Raising a lower bound a few pairs of Majorana operators at a time: one C–H σ bond and one unpaired electron of the radical cation of dimethyl sulfone with its S–C3 bond stretched to 2.55 Å

C₂H₆O₂S⁺, the radical cation of dimethyl sulfone (SMILES CS(C)(=O)=O, with its heavy atoms numbered from the left), with its S–C3 bond stretched from 1.85 to 2.55 Å. Bond lengths in Å: C3–H9 1.09. We keep 3 electrons in 3 atom-centred combinations of ROHF/6-31G orbitals of the doublet, and freeze the other 46. They are 1 = sp(C3→H9), 2 = s(H9), 3 = p(O4).

Let a_p and b_p remove an up and a down electron from orbital p, and E_pq = a_p†a_q + b_p†b_q. Then H = Σ h_pq E_pq + ½ Σ (pq|rs) (E_pq E_rs − δ_qr E_ps) is defined by these rounded integrals, with h_pq = h_qp and (pq|rs) = (qp|rs) = (rs|pq). Any others are set to zero. That can drop small repulsion integrals, apart from their mean field, which we add to h. With that and the rounding, this H is only a model of the active space. Energies are in millihartree.
h11 = −1542, h22 = −1290, h33 = −1175, h12 = −433, h13 = −20, h23 = 14
(11|11) = 797, (11|22) = 495, (11|33) = 202, (22|22) = 835, (22|33) = 168, (33|33) = 619
(12|12) = 14, (13|13) = 5
(11|12) = 7, (11|23) = −2, (22|12) = 28, (22|23) = −12, (33|13) = 5, (33|23) = 2

Number the spin orbitals so that c_p = a_p and c_(p+3) = b_p. Take the Majorana operators x_j = c_j† + c_j and w_j = c_j† − c_j, the second without its usual factor of i, to keep everything real. They all anticommute, and x_j† = x_j, w_j† = −w_j, x_j² = 1 and w_j² = −1. The occupation of spin orbital j is (1 − x_j w_j)/2. Then H is this sum:
−2588.75 + 228 x1w1 + 207.75 x1w2 + 8.75 x1w3 − 207.75 w1x2 − 8.75 w1x3 + 108.25 x2w2 − 3.5 x2w3 + 3.5 w2x3 + 249 x3w3 + 228 x4w4 + 207.75 x4w5 + 8.75 x4w6 − 207.75 w4x5 − 8.75 w4x6 + 108.25 x5w5 − 3.5 x5w6 + 3.5 w5x6 + 249 x6w6 + 120.25 x1w1x2w2 − 0.5 x1w1x2w3 + 0.5 x1w1w2x3 + 49.25 x1w1x3w3 + 199.25 x1w1x4w4 + 1.75 x1w1x4w5 − 1.75 x1w1w4x5 + 123.75 x1w1x5w5 − 0.5 x1w1x5w6 + 0.5 x1w1w5x6 + 50.5 x1w1x6w6 + 1.75 x1w2x4w4 + 3.5 x1w2x4w5 − 3.5 x1w2w4x5 + 7 x1w2x5w5 + 1.25 x1w3x4w6 − 1.25 x1w3w4x6 + 1.25 x1w3x6w6 − 1.75 w1x2x4w4 − 3.5 w1x2x4w5 + 3.5 w1x2w4x5 − 7 w1x2x5w5 − 1.25 w1x3x4w6 + 1.25 w1x3w4x6 − 1.25 w1x3x6w6 + 42 x2w2x3w3 + 123.75 x2w2x4w4 + 7 x2w2x4w5 − 7 x2w2w4x5 + 208.75 x2w2x5w5 − 3 x2w2x5w6 + 3 x2w2w5x6 + 42 x2w2x6w6 − 0.5 x2w3x4w4 − 3 x2w3x5w5 + 0.5 x2w3x6w6 + 0.5 w2x3x4w4 + 3 w2x3x5w5 − 0.5 w2x3x6w6 + 50.5 x3w3x4w4 + 1.25 x3w3x4w6 − 1.25 x3w3w4x6 + 42 x3w3x5w5 + 0.5 x3w3x5w6 − 0.5 x3w3w5x6 + 154.75 x3w3x6w6 + 120.25 x4w4x5w5 − 0.5 x4w4x5w6 + 0.5 x4w4w5x6 + 49.25 x4w4x6w6 + 42 x5w5x6w6

E₀ is the lowest energy of this finite-basis H for N↑ = 2 up and N↓ = 1 down electrons. ⟨H⟩ is linear in the moments, the expectation values of products of Majorana operators. As H is real, we can take the state to be real. Then products that are minus their own adjoint have moment zero, and so do those that change N↑ by an odd number. Minimizing ⟨H⟩ over all values of the moments that meet a chosen set of necessary conditions is a semidefinite program, and gives a lower bound (the moment or sum-of-squares hierarchy, or bootstrap).

The conditions that we impose are:
- Box bounds: every moment is within ±1.
- The square O†O has ⟨O†O⟩ ≥ 0 for every real combination O of the operators in a chosen basis, so that their moment matrix ⟨A†B⟩ is positive semidefinite. The basis can hold 1 and any product of two Majorana operators. The matrix has two blocks: mixed, for those that change N↑ by one, and same-spin, for the others. A moment enters the program when it first appears in H or in a condition, so a larger basis can bring new unknowns. So we test a candidate on the known part of its matrix, leaving out the operators whose products with it are new moments.
- Sum rules: ⟨(2N↑ − 4)P⟩ = ⟨(2N↓ − 2)P⟩ = 0 for every operator P that the basis can hold, where 2N↑ = 3 − x1w1 − x2w2 − x3w3 and 2N↓ = 3 − x4w4 − x5w5 − x6w6.

This H is small enough to diagonalize, so we do that first. To make a trial state, we take the main kets of the exact lowest state, and optimize and round their amplitudes. This trial state, which we don't normalize, gives an upper bound. Its kets give the occupations of the spin orbitals, whose creators stand in that order.
ψ = 50|101100⟩ + 47|101010⟩ + 46|011100⟩ + 29|011010⟩
Its energy is U ≈ −3845.040. By the gap we mean U minus the lower bound, and by a gain or loss a rise or fall of the lower bound. We also use E₀ to judge our progress and decide when to stop.

We start with these operators in the basis:
Block same-spin: 1, x1w1, x2w2, x3w3, x4w4, x5w5, x6w6
The bound is then −4140.7.

At each step we look for single operators or small groups that would rule out the current minimizer, and shortlist them, mainly by cheap estimates that use ψ. We try each candidate by solving again, and keep the one that raises the bound most per operator. Those that we show or work through are picked afterwards: the winner, and a sample that favours large gains and violations. Choices are made before rounding, and ties or very near ties are broken arbitrarily. Gains, losses and computed bounds follow from the rounded gaps, so a very small gain or loss shows as zero. Moments, matrix entries, weights and other diagnostics are each rounded from unrounded values, so they can disagree in the last digits, or show as zero when small. Numbers are computed in floating point unless they are called proved. Proved bounds are rounded outwards, and the windows between them come from the printed numbers. By the minimizer we mean the optimal moments, taken near their analytic centre if they aren't unique.

The dual solution is a certificate: it writes ⟨H⟩ as the bound plus nonnegative terms, such as weighted squares. A term's slack is its value in ψ, so the slacks add up to the gap and show where the bound, or ψ, falls short. In a tight certificate, an operator's square can therefore have a large weight only if the operator nearly annihilates ψ. A certificate's split into squares isn't unique, so squares that we quote in different places can come from different splits.

Step 1. The gap is 295.7. We try 31 candidates, and show 11.
Terms with most slack, taking at most one from each block: the square of x5w5 − 0.75 x1w1 + 0.73 x2w2 − 1.07 + … with weight 39 has 134.
(a) The minimizer has ⟨x1w1x4w4⟩ = −0.85 (−0.13 in ψ) and ⟨w1x2⟩ = 1. For O = x1w1 + 0.8 x1x2 + 0.6 x4w4,
⟨O†O⟩ = 2 − 1.6⟨w1x2⟩ + 1.2⟨x1w1x4w4⟩ = 2.00 − 1.60 − 1.02 = −0.62, against 0.32 in ψ.
Adding x1x2 would constrain ⟨x1w2⟩ and ⟨w1x2⟩, whose box-bound terms have slack 5 + 5 = 10. It gains 90.4.
(b) The minimizer has ⟨x1w2w4x5⟩ = 1 (−0.94 in ψ; coefficient −3.5 in ⟨H⟩, counting every term with this moment), ⟨x1w2⟩ = −1 and ⟨w4x5⟩ = 1. For O = x1w4 + w2w4 + w2x5,
⟨O†O⟩ = 3 + 2⟨x1w2⟩ − 2⟨x1w2w4x5⟩ − 2⟨w4x5⟩ = 3.00 − 2.00 − 2.00 − 2.00 = −3.00, against 1.1 in ψ.
Adding x1w4, w2w4 and w2x5 would constrain ⟨x1w2w4x5⟩, ⟨x1w2⟩ and ⟨w4x5⟩, whose box-bound terms have slack 7 + 5 + 4 = 16. They gain 7.0. The new minimizer satisfies this square mainly by moving ⟨x1w2w4x5⟩ from 1 to −1.
Gains from other candidates: x1w2 → 16.0; x1w3 and x4w6 → 14.2; w1x2 → 16.0; w1w2 → 90.4; x4x5 → 87.6; x4x5 and w4w5 → 87.6; w4w5 → 87.6; w4w6 → 16.7; x5w6 → 3.3.
We keep x1x2. To see why x1x2 and x1w1 go together, note that x1x2|011100⟩ = −x1w1|101100⟩. These kets have amplitudes 46 and 50 in ψ, so they cancel in x1x2 + 0.92 x1w1. Its square averages to 0.088 in ψ, against 1.0 for x1x2 alone. The new certificate has x1x2 in the square of x1x2 + 0.66 x1w1 − 0.34 x2w2 + 0.29 + …, with weight 209, and its cross terms with x1x2 supply 143 of the coefficient 207.75 of ⟨x1w2⟩ in ⟨H⟩.

In tables, O combines the new operators, and perhaps some already in the basis, so that its square has a negative average at the minimizer.

Step 2. The gap is 205.3. We try 29 candidates, and show 7.
Terms with most slack: the square of x2w2 + 0.97 x5w5 − 0.82 x1x2 − 0.58 + … with weight 78 has 24; 15(1 − ⟨x5w5⟩) has 12; 15(1 + ⟨x4w4x6w6⟩) has 12.
The off-diagonal moments that lower the minimizer's energy most, relative to ψ, are ⟨x1w3⟩ = −1 (0.00 in ψ; coefficient 8.75 in ⟨H⟩), ⟨w1x3⟩ = 1 (0.00 in ψ; coefficient −8.75 in ⟨H⟩) and ⟨x4w6⟩ = −1 (0.00 in ψ; coefficient 8.75 in ⟨H⟩).
The minimizer has ⟨x5w6⟩ = 1 (0.00 in ψ; coefficient −3.5 in ⟨H⟩), ⟨w5x6⟩ = −1 (0.00 in ψ; coefficient 3.5 in ⟨H⟩), ⟨x4w4x5w6⟩ = 1 (0.00 in ψ; coefficient −0.5 in ⟨H⟩), ⟨x4w4⟩ = −1, ⟨x4w4w5x6⟩ = −1 and ⟨x5w5x6w6⟩ = 1. For O = x4w4 − x5w6 + w5x6 + 1,
⟨O†O⟩ = 4 − 2⟨x4w4x5w6⟩ + 2⟨x4w4w5x6⟩ + 2⟨x4w4⟩ − 2⟨x5w5x6w6⟩ − 2⟨x5w6⟩ + 2⟨w5x6⟩ = 4.00 (diagonal) − 12.00 (cross terms) = −8.00, against 3.2 in ψ.
Adding x5w6 and w5x6 would constrain ⟨x5w5x6w6⟩, ⟨x3w3x5w6⟩, ⟨x3w3w5x6⟩, ⟨x2w2x5w6⟩ and 7 more, whose box-bound terms have slack 2 + 2 + 2 + 1 + 8 = 15. They gain 14.0, and separately they gain 10.3 and 10.3.
Other candidates:
add | O | ⟨O†O⟩ | in ψ | gain
x1x3 | x1x3 − x3w3 + 0.6 x1w1 − 0.7 | −1.7 | 1.4 | 17.3
x2w3 | x2w3 − x4w4 − 1 | −3.0 | 2.6 | 25.1
x4x5 | x4w4 + 0.7 x4x5 + 0.7 | −0.82 | 0.35 | 81.2
x4w6 | x3w3 + x4w6 + 1 | −3.0 | 1.0 | 14.3
w4w5 | x4w4 − 0.7 w4w5 + 0.7 | −0.82 | 0.35 | 81.2
w1x4, w1w5, x2x4 | w1x4 + w1w5 + x2x4 | −3.0 | 1.1 | 7.0
We keep x4x5. Note that x4x5|101010⟩ = x5w5|101100⟩. These kets have amplitudes 47 and 50 in ψ, so they cancel in x4x5 − 0.94 x5w5. Its square averages to 0.077 in ψ, against 1.0 for x4x5 alone. The new certificate has x4x5 in the square of x4x5 − 0.67 x5w5 + 0.37 x4w4 + 0.24 + …, with weight 198, and its cross terms with x4x5 supply −147 of the coefficient −207.75 of ⟨w4x5⟩ in ⟨H⟩.

Step 3. The gap is 124.1. We try 26 candidates, and show 12.
Terms with most slack: 3.5(1 + ⟨x1w2x4w5⟩) has 7; 3.5(1 − ⟨x1w2w4x5⟩) has 7.
(a) The minimizer has ⟨x4w6⟩ = −1 (0.00 in ψ; coefficient 8.75 in ⟨H⟩), ⟨x4w4x5w6⟩ = 1 (0.00 in ψ; coefficient −0.5 in ⟨H⟩) and ⟨w4x5⟩ = 0.96. For O = x4w4 + x4x5 − x5w6,
⟨O†O⟩ = 3 − 2⟨w4x5⟩ − 2⟨x4w4x5w6⟩ + 2⟨x4w6⟩ = 3.00 − 1.92 − 2.00 − 2.00 = −2.92, against 1.1 in ψ.
Adding x5w6 would constrain ⟨x4w6⟩, ⟨x3w3x5w6⟩, ⟨x2w2x5w6⟩, ⟨x5w6⟩ and 2 more, whose box-bound terms have slack 4 + 2 + 1 + 1 + 2 = 10. It gains 27.6.
(b) The minimizer has ⟨x2w3⟩ = 1 (0.00 in ψ; coefficient −3.5 in ⟨H⟩), ⟨x2w3x6w6⟩ = −1 (0.00 in ψ; coefficient 0.5 in ⟨H⟩) and ⟨x6w6⟩ = 1. For O = x2w3 + x6w6 − 1,
⟨O†O⟩ = 3 + 2⟨x2w3x6w6⟩ − 2⟨x2w3⟩ − 2⟨x6w6⟩ = 3.00 − 2.00 − 2.00 − 2.00 = −3.00, against 1.0 in ψ.
Adding x2w3 would constrain ⟨x1w3⟩, ⟨x2w3x5w5⟩, ⟨x2w3⟩, ⟨x1w1x2w3⟩ and 2 more, whose box-bound terms have slack 4 + 3 + 2 + 2 + 1 = 12. It gains 27.2.
Gains from other candidates: x1w2, w1x2 and w4x5 → 32.7; x1x3 → 17.3; x2x3 → 7.0; w2w3 → 24.1; x4x6 → 17.1; x4w6 → 24.6; w4x6 → 18.2; w4w6 → 24.0; w5w6 → 24.1; x1x4, w2x4 and w2w5 → 6.5.
We keep x5w6. The new certificate has x5w6 in the square of x4x5 − 0.68 x5w5 − 0.32 x1x2 − 0.05 x5w6 + 0.16 + …, with weight 180, and its cross terms with x5w6 supply −2.8 of the coefficient −3.5 of ⟨x5w6⟩ in ⟨H⟩.

Step 4. The gap is 96.5. We try 26 candidates.
Off the diagonal, the energy is lowered most by ⟨x1w3⟩ = −1 (0.00 in ψ; coefficient 8.75 in ⟨H⟩), ⟨w1x3⟩ = 1 (0.00 in ψ; coefficient −8.75 in ⟨H⟩), ⟨x1w2x4w5⟩ = −1 (0.94 in ψ; coefficient 3.5 in ⟨H⟩) and ⟨x1w2w4x5⟩ = 1 (−0.94 in ψ; coefficient −3.5 in ⟨H⟩).
As a check, we then solve for each operator not yet in block same-spin, with these gains: x1w2 → 7.5; x1x3 → 17.2; x1w3 → 23.9; w1x2 → 7.5; w1w2 → 0.0; w1x3 → 18.2; w1w3 → 23.8; x2x3 → 6.9; x2w3 → 26.9; w2x3 → 10.3; w2w3 → 23.9; x4w5 → 4.2; x4x6 → 0.2; x4w6 → 1.4; w4x5 → 4.3; w4w5 → 0.1; w4x6 → 1.4; w4w6 → 0.3; x5x6 → 0.2; w5x6 → 3.5; w5w6 → 0.1.
The best of these is also the best of our candidates. We keep x2w3.

Step 5. The gap is 69.6. We try 25 candidates, and show 7.
Off the diagonal, the energy is lowered most by ⟨x1w2x4w5⟩ = −1 (0.94 in ψ; coefficient 3.5 in ⟨H⟩), ⟨x1w2w4x5⟩ = 1 (−0.94 in ψ; coefficient −3.5 in ⟨H⟩), ⟨w1x2x4w5⟩ = 1 (−0.94 in ψ; coefficient −3.5 in ⟨H⟩) and ⟨w1x2w4x5⟩ = −1 (0.94 in ψ; coefficient 3.5 in ⟨H⟩).
The minimizer has ⟨x3w3x4w6⟩ = −1 (0.00 in ψ; coefficient 1.25 in ⟨H⟩), ⟨x3w3⟩ = −0.99 and ⟨x4w6⟩ = −0.08. For O = x3w3 + 0.7 x4w6 + 0.7,
⟨O†O⟩ = 1.98 + 1.4⟨x3w3x4w6⟩ + 1.4⟨x3w3⟩ + 0.98⟨x4w6⟩ = 1.98 − 1.40 − 1.39 − 0.08 = −0.89, against 0.58 in ψ.
Adding x4w6 would bring in the new moment ⟨x2w3x4w6⟩, and constrain ⟨x3w3x4w6⟩, whose box-bound term has slack 1. It gains 1.3.
Other candidates:
add | O | ⟨O†O⟩ | in ψ | gain
x1w2 | x1w2 − x3w3 − x6w6 | −2.9 | 1.0 | 7.5
x1w2, w1x2, x4w5 | x3w3 − x4w5 − 0.6 x1w2 + 0.6 w1x2 | −3.3 | 1.5 | 32.6
x1w3 | x6w6 + 0.7 x1w3 + 0.7 x3w3 | −0.82 | 0.58 | 1.3
w1x2 | w1x2 + x3w3 + x6w6 | −2.9 | 1.0 | 7.6
x5x6 | x5w6 − 0.8 x5x6 + 0.6 x2w3 | −0.58 | 0.40 | 0.5
x1w4, x1x5, w2x5 | x1w4 + x1x5 + w2x5 | −2.8 | 1.1 | 6.5
We keep x1w2, w1x2 and x4w5. Note that x1w2|101100⟩ = −w1x2|101100⟩. So this ket of ψ is annihilated by x1w2 + w1x2. Its square averages to 0 in ψ, against 1.0 for x1w2 alone. The new certificate has x1w2 in the square of x2w2 + 0.67 x1w1 + 0.52 x1w2 + 0.41 w1x2 + 0.05 x4w5 + …, with weight 67, and its cross terms with x1w2 supply all of the coefficient 3.5 of ⟨x1w2x4w5⟩ in ⟨H⟩.

Step 6. The gap is 37.0. We try 22 candidates, and show 9.
Terms with most slack: 3.5(1 − ⟨x1w2w4x5⟩) has 7; 3.5(1 + ⟨w1x2w4x5⟩) has 7.
(a) The minimizer has ⟨x1w2w4x5⟩ = 1 (−0.94 in ψ; coefficient −3.5 in ⟨H⟩), ⟨x1w2x3w3⟩ = 0.96 and ⟨x3w3w4x5⟩ = −1. For O = x1w2 − x3w3 − w4x5,
⟨O†O⟩ = 3 − 2⟨x1w2x3w3⟩ − 2⟨x1w2w4x5⟩ + 2⟨x3w3w4x5⟩ = 3.00 − 1.92 − 2.00 − 2.00 = −2.92, against 1.1 in ψ.
Adding w4x5 would bring in the new moment ⟨x2w3w4x5⟩, and constrain ⟨x1w2w4x5⟩, ⟨w1x2w4x5⟩, ⟨x2w2w4x5⟩ and ⟨x3w3w4x5⟩, whose box-bound terms have slack 6.8 + 6.8 + 3.9 + 0.1 = 17.6. It gains 17.2.
(b) The minimizer has ⟨w1x2w4x5⟩ = −1 (0.94 in ψ; coefficient 3.5 in ⟨H⟩), ⟨w1x2⟩ = 0.96 and ⟨w4x5⟩ = 0.96. For O = w1x5 + x2w4 + x2x5,
⟨O†O⟩ = 3 + 2⟨w1x2w4x5⟩ − 2⟨w1x2⟩ − 2⟨w4x5⟩ = 3.00 − 2.00 − 1.92 − 1.92 = −2.84, against 1.1 in ψ.
Adding w1x5, x2w4 and x2x5 would constrain ⟨w1x2w4x5⟩, whose box-bound term has slack 6.8. They gain 6.4.
Gains from other candidates: x1w3, w1x3 and w4x6 → 6.0; w1x3 → 1.2; w2x3 → 3.4; x4w6 → 1.4; w4x6 → 1.4; w4w6 → 0.8; w5x6 → 3.5.
We keep w4x5. The new certificate has w4x5 in the square of x4x5 − 0.62 x5w5 + 0.18 w4x5 + 0.13 w1x2 − 0.35 + …, with weight 76, and its cross terms with w4x5 supply all of the coefficient 3.5 of ⟨w1x2w4x5⟩ in ⟨H⟩.

Step 7. The gap is 19.80. We try 23 candidates, and show 10.
Terms with most slack: 2.5(1 + ⟨x2w2w5x6⟩) has 2.5; 2.5(1 + ⟨w2x3x5w5⟩) has 2.5; 1.3(1 + ⟨x1w3x4w6⟩) has 1.3.
(a) The minimizer has ⟨x3w3w5x6⟩ = 1 (0.00 in ψ; coefficient −0.5 in ⟨H⟩), ⟨x2w2w5x6⟩ = −1 (0.00 in ψ; coefficient 3 in ⟨H⟩), ⟨x2w2x3w3⟩ = −0.22, ⟨x2w2w4x5⟩ = 0.24, ⟨x3w3w4x5⟩ = −0.95 and ⟨w4x5w5x6⟩ = 0.08. For O = x3w3 − w5x6 + 0.7 w4x5 − 0.6 x2w2,
⟨O†O⟩ = 2.85 − 2⟨x3w3w5x6⟩ + 1.4⟨x3w3w4x5⟩ − 1.2⟨x2w2x3w3⟩ − 1.4⟨w4x5w5x6⟩ + 1.2⟨x2w2w5x6⟩ − 0.84⟨x2w2w4x5⟩ = 2.85 (diagonal) − 4.58 (cross terms) = −1.73, against 1.6 in ψ.
Adding w5x6 would bring in the new moments ⟨x1w2w5x6⟩, ⟨w1x2w5x6⟩ and ⟨x2w3w5x6⟩, and constrain ⟨x2w2w5x6⟩ and ⟨x3w3w5x6⟩, whose box-bound terms have slack 2.5 + 1.0 = 3.5. It gains 3.50.
(b) The minimizer has ⟨w2x3x5w5⟩ = −1 (0.00 in ψ; coefficient 3 in ⟨H⟩) and ⟨x3w3⟩ = −1.00. For O = x3x5 − 0.7 w2w5 + 0.7 w3x5,
⟨O†O⟩ = 1.98 + 1.4⟨w2x3x5w5⟩ + 1.4⟨x3w3⟩ = 1.98 − 1.40 − 1.40 = −0.82, against 0.58 in ψ.
Adding w2w5, x3x5 and w3x5 would constrain ⟨w2x3x5w5⟩, whose box-bound term has slack 2.5. They gain 2.26.
Gains from other candidates: x1w3 → 1.28; x1w3, w1x3 and x4w6 → 5.87; w1x3 → 1.26; x2x3 → 0.77; w2x3 → 3.42; x4w6 → 1.40; w4x6 → 1.39; w4w6 → 0.82.
We keep w5x6. The new certificate has w5x6 in the square of x4w5 − 0.84 x4x5 + 0.83 w4x5 − 0.07 w5x6 + …, with weight 86.

Step 8. The gap is 16.30. We try 23 candidates, and show 11.
(a) The minimizer has ⟨w2x3x5w5⟩ = −1 (0.00 in ψ; coefficient 3 in ⟨H⟩) and ⟨x3w3⟩ = −1.00. For O = x3x5 − 0.7 w2w5 + 0.7 w3x5,
⟨O†O⟩ = 1.98 + 1.4⟨w2x3x5w5⟩ + 1.4⟨x3w3⟩ = 1.98 − 1.40 − 1.40 = −0.82, against 0.58 in ψ.
Adding w2w5, x3x5 and w3x5 would constrain ⟨w2x3x5w5⟩, whose box-bound term has slack 2.5. They gain 2.26.
(b) The minimizer has ⟨w2x3x6w6⟩ = 1 (0.00 in ψ; coefficient −0.5 in ⟨H⟩) and ⟨x5w5x6w6⟩ = 0.21. For O = w2x3 + 0.8 x5w5 − 0.8 x6w6,
⟨O†O⟩ = 2.28 + 1.6⟨w2x3x5w5⟩ − 1.6⟨w2x3x6w6⟩ − 1.28⟨x5w5x6w6⟩ = 2.28 − 1.60 − 1.60 − 0.27 = −1.19, against 2.0 in ψ.
Adding w2x3 would bring in 4 new moments, and constrain ⟨w2x3x5w5⟩ and ⟨w2x3x6w6⟩, whose box-bound terms have slack 2.5 + 1.0 = 3.5. It gains 3.42.
Gains from other candidates: x1w3, w1x3 and w2x3 → 5.93; x1w3, w1x3 and x4w6 → 5.99; x1w3 and w2x3 → 4.69; x1w3, x4w6 and w4x6 → 5.47; w1x3 → 1.25; w1w3 → 0.63; x4x6 → 0.77; x4w6 → 1.45; w4x6 → 1.45.
We keep w2x3.

Step 9. The gap is 12.88. We try 22 candidates, and show 12.
Terms with most slack: 1.3(1 + ⟨x1w3x4w6⟩) has 1.3; 1.3(1 − ⟨x1w3w4x6⟩) has 1.3.
(a) The minimizer has ⟨x1w3w4x6⟩ = 1 (0.00 in ψ; coefficient −1.25 in ⟨H⟩), ⟨x1w3x6w6⟩ = −1 (0.00 in ψ; coefficient 1.25 in ⟨H⟩), ⟨w1x3w4x6⟩ = −1 (0.00 in ψ; coefficient 1.25 in ⟨H⟩), ⟨x1w1x3w3⟩ = 0.22 and ⟨w1x3x6w6⟩ = 1. For O = x1w3 − w1x3 − 0.9 w4x6 + 0.9 x6w6,
⟨O†O⟩ = 3.62 − 2⟨x1w1x3w3⟩ − 1.8⟨x1w3w4x6⟩ + 1.8⟨x1w3x6w6⟩ + 1.8⟨w1x3w4x6⟩ − 1.8⟨w1x3x6w6⟩ = 3.62 − 0.44 − 1.80 − 1.80 − 1.80 − 1.80 = −4.02, against 3.2 in ψ.
Adding x1w3, w1x3 and w4x6 would bring in 12 new moments, and constrain ⟨x1w3w4x6⟩, ⟨x1w3x6w6⟩, ⟨w1x3w4x6⟩, ⟨w1x3x6w6⟩ and ⟨x3w3w4x6⟩, whose box-bound terms have slack 1.3 + 1.2 + 1.3 + 1.2 + 1.2 = 6.2. They gain 6.10, and separately they gain 1.27, 1.24 and 1.47.
(b) The minimizer has ⟨x3w3x6w6⟩ = −1.00. For O = x3x6 + 0.7 w1w6 + 0.7 w3w6,
⟨O†O⟩ = 1.98 − 1.4⟨w1x3x6w6⟩ + 1.4⟨x3w3x6w6⟩ = 1.98 − 1.40 − 1.40 = −0.82, against 0.58 in ψ.
Adding w1w6, x3x6 and w3w6 would constrain ⟨w1x3x6w6⟩, whose box-bound term has slack 1.2. They gain 1.21.
Gains from other candidates: x1x3 → 0.50; x1w3 → 1.27; x1w3 and w1x3 → 2.51; x1w3, w1x3 and x4w6 → 6.09; x1w3, x4w6 and w4x6 → 5.52; w1x3, x4w6 and w4x6 → 5.67; x2x3 → 0.74; x4x6 → 0.79; x4w6 → 1.48; w4x6 → 1.47.
We keep x1w3, w1x3 and w4x6. The new certificate has x1w3 in the square of x1w1 + 0.84 x2w2 + 0.26 w1x2 − 0.19 x1w3 + 0.14 w4x6 + …, with weight 24, and its cross terms with x1w3 supply all of the coefficient −1.25 of ⟨x1w3w4x6⟩ in ⟨H⟩.

Step 10. The gap is 6.78. We try 22 candidates, and show 7.
Terms with most slack: the square of x2w2 + 0.89 x1w1 − 0.55 x5w5 + 0.38 x4x5 + … with weight 39 has 1.7; 1.3(1 + ⟨x1w3x4w6⟩) has 1.3.
Off the diagonal, the energy is lowered most by ⟨x1w3x4w6⟩ = −1 (0.00 in ψ; coefficient 1.25 in ⟨H⟩), ⟨w1x3x4w6⟩ = 1 (0.00 in ψ; coefficient −1.25 in ⟨H⟩), ⟨x3w3x4w6⟩ = −1 (0.00 in ψ; coefficient 1.25 in ⟨H⟩) and ⟨x1w3w4x6⟩ = 0.64 (0.00 in ψ; coefficient −1.25 in ⟨H⟩).
add | O | ⟨O†O⟩ | in ψ | gain
w1w3 | x2w3 + 0.8 w1w3 − 0.6 x5w6 | −0.40 | 0.47 | 0.34
x4w6 | x4w6 − 0.9 w1x3 + 0.8 w5x6 | −1.6 | 0.91 | 2.94
w4w6 | w4x6 − 0.7 w4w6 − 0.5 x1w3 + 0.5 x2w3 | −0.75 | 0.59 | 1.04
x1x6, x1w6, w3x4 | x1w6 − 0.7 x1x6 + 0.7 w3x4 | −0.82 | 0.58 | 1.21
w1x4, x3w6, w3w6 | x3w6 + 0.7 w1x4 + 0.7 w3w6 | −0.82 | 0.58 | 1.20
w1w6, x3x4, w3x4 | x3x4 + 0.7 w1w6 + 0.7 w3x4 | −0.82 | 0.58 | 1.20
x3w6, w3x4, w3x6 | x3w6 + 0.7 w3x4 + 0.7 w3x6 | −0.82 | 0.58 | 1.21
We keep x4w6. The new certificate has x4w6 in the square of x5w5 − 0.65 x4x5 + 0.36 x4w4 − 0.13 w1x3 + 0.12 x4w6 + …, with weight 37, and its cross terms with x4w6 supply all of the coefficient −1.25 of ⟨w1x3x4w6⟩ in ⟨H⟩.

If a square averages to −v at the minimizer, forcing it up to zero should raise the bound by about kv²/2, where k is its stiffness. A new operator often gains more than that, since it allows other squares too. One extra solve gives the stiffness of every square: 1/k = gᵀ(∇²Φ)⁻¹g, where g is the gradient of that average with respect to the independent moments, and Φ = −μ Σ log det is the interior-point solver's barrier, summed over the blocks and scalar inequalities, at the central path's point with μ = gap/200. These estimates can be a poor guide, so we leave them out at steps where box bounds account for much of the gap, and out of a step's table, or its set of worked examples, if that has an estimate far above the gap.

Step 11. The gap is 3.84. We try 22 candidates, and show 10.
(a) The minimizer has ⟨w2x3x4w6⟩ = −0.78 (0.00 in ψ; coefficient 0 in ⟨H⟩) and ⟨x3w3⟩ = −1.00. For O = w2x3 + 0.8 w2w3 + 0.6 x4w6,
⟨O†O⟩ = 2 + 1.6⟨x3w3⟩ + 1.2⟨w2x3x4w6⟩ = 2.00 − 1.60 − 0.94 = −0.54, against 0.40 in ψ.
Adding w2w3 would bring in the new moment ⟨w2w3x4x5⟩, and give the enlarged matrix the lowest eigenvalue −0.56, whose eigenvector's square has stiffness 4.5, which suggests a gain of 0.71. It gains 0.88.
(b) The minimizer has ⟨x2w3w4x6⟩ = −0.79 (0.00 in ψ; coefficient 0 in ⟨H⟩) and ⟨x6w6⟩ = 1.00. For O = x2x6 − 0.8 x2w6 − 0.6 w3w4,
⟨O†O⟩ = 2 − 1.6⟨x6w6⟩ + 1.2⟨x2w3w4x6⟩ = 2.00 − 1.60 − 0.95 = −0.55, against 0.40 in ψ.
Adding x2x6, x2w6 and w3w4 would give eigenvalue −0.28 and stiffness 3.0, so we expect 0.12. They gain 0.05.
Gains from other candidates: w1w3 → 0.51; x2x3 → 0.82; x4x6 → 0.86; w4w6 → 0.87; x2w4, x3x6 and w3x6 → 0.05; x2w4, w3x6 and w3w6 → 0.05; w2x4, x3x6 and x3w6 → 0.06; w2x4, x3w6 and w3w6 → 0.06.
We keep w2w3. Note that w2w3|101100⟩ = −w2x3|101100⟩. So this ket of ψ is annihilated by w2w3 + w2x3. Its square averages to 0 in ψ, against 1.0 for w2w3 alone. The new certificate has w2w3 in the square of x1x2 + 0.9 w1x2 + 0.64 x1w2 − 0.38 w2w3 − 0.23 w2x3 + …, with weight 21.

Steps 12 to 15, showing only what we keep:
step | gap | add | O | ⟨O†O⟩ | in ψ | gain
12 | 2.958 | w1w3 | w1x3 + 0.7 w1w3 + 0.5 w4x6 − 0.4 x4w6 | −0.74 | 0.58 | 1.027
13 | 1.931 | x1x3 | x1x3 + x1w3 − 0.2 w5x6 + 0.1 x5w6 | −0.031 | 0.042 | 0.184
14 | 1.747 | w4w6 | w4x6 − w4w6 + 0.7 w1x3 − 0.7 x2w3 − 0.2 x1w3 | −0.048 | 0.019 | 0.114
15 | 1.633 | x4x6 | x3w3 − x4x6 + x4w6 + x6w6 | −0.025 | 0 | 0.055

At step 15 we also tried adding many operators at once and pruning them, but got no better small group. With 19 operators added, the bound is −3846.618 and the gap is 1.578. We stop here, after trying two more steps and undoing them, because they gain little per operator. The first one's best candidate, x2x3, would gain only 0.006. Adding many operators at once and pruning them gives no better small group.

Gains from completing one block: same-spin → 0.011; mixed → 1.168.
Putting every allowed operator into the basis would leave a gap of 0.410.

To see which of the first 14 choices still matter, we take each out of the final basis in turn:
operators | gain when added | loss if removed now
x1x2 | 90.4 | 14.28
x4x5 | 81.2 | 14.23
x5w6 | 27.6 | 3.51
x2w3 | 26.9 | 3.50
x1w2, w1x2, x4w5 | 32.6 | 45.6
w4x5 | 17.2 | 17.20
w5x6 | 3.50 | 3.51
w2x3 | 3.42 | 3.52
x1w3, w1x3, w4x6 | 6.10 | 8.71
x4w6 | 2.94 | 3.76
w2w3 | 0.88 | 0.013
w1w3 | 1.027 | 0.086
x1x3 | 0.184 | 0.006
w4w6 | 0.114 | 0.057

A cheaper search takes the candidate with the highest score per operator at each step, without trying the others. Let −v be the lowest eigenvalue that the candidate's block would have at the minimizer, and s the average in ψ of that eigenvector's square. From the same start, each score picks up to 13 operators, and stops sooner if it finds no candidate that fits. These are its picks, and the gap after each:
By the violation v: x1w2 → 279.7; x2w3 → 253.7; w1x2 → 247.3; x4w5 → 206.4; w4x5 → 189.5; x4w6 → 164.3; w1x3 → 162.6; x1w3 → 160.3; w4x6 → 157.4; w2x3 → 153.8; x5w6 → 150.3; w5x6 → 146.9; x4x5 → 18.20.
By the relative violation v/(v + s): x1w2 → 279.7; w1x2 → 274.3; x2w3 → 247.3; w1x3 → 246.0; x4w6 → 229.9; w5w6 → 219.0; w5x6 → 215.1; w4x5 → 174.9; x4w5 → 158.0; w1w3 → 157.8; w4x6 → 155.3; x5w6 → 151.8; w4w6 → 151.7.
By their product v²/(v + s): x1w2 → 279.7; w1x2 → 274.3; x2w3 → 247.3; x4w5 → 206.4; w4x5 → 189.5; x4w6 → 164.3; w1x3 → 162.6; w5x6 → 159.0; x1w3 and w2x3 → 153.2; w4x6 → 150.3; x5w6 → 146.9; x4x5 → 18.20.
The search above left 6.78 after 13 operators.

The sum-of-squares certificate for the conditions that we chose, rounded to rational numbers and verified in exact arithmetic, proves E₀ ≥ −3846.619. These are some of its main squares:
weight | operator | slack
196 | x1x2 + 0.54 x1w1 − 0.47 x2w2 + 0.4 w1x2 + … | 0.12
196 | x4x5 − 0.57 x5w5 + 0.43 x4w4 − 0.39 x4w5 + … | 0.08
127 | x1w1 + 0.99 x2w2 + 0.89 x4w4 + 0.88 x5w5 + … | 0.20
111 | w1x3 + w1w3 + 0.62 x1x3 + 0.62 x1w3 + … | 0.04
80 | w4w6 − w4x6 − 0.83 x4w6 + 0.82 x4x6 + … | 0.001
33 | w2w3 + w2x3 + 0.97 x1w3 + 0.96 x1x3 + … | 0.09
Note that x1w1|011100⟩ = −x1x2|101100⟩. These kets have amplitudes 46 and 50 in ψ, so they cancel in x1w1 + 0.92 x1x2. Its square averages to 0.088 in ψ, against 1.0 for x1w1 alone.

With the trial state, we have proved −3846.619 ≤ E₀ ≤ −3845.039, a window of 1.580. Our earlier diagonalization gave E₀ ≈ −3845.449, so the lower bound is off by 1.170 and the upper by 0.410.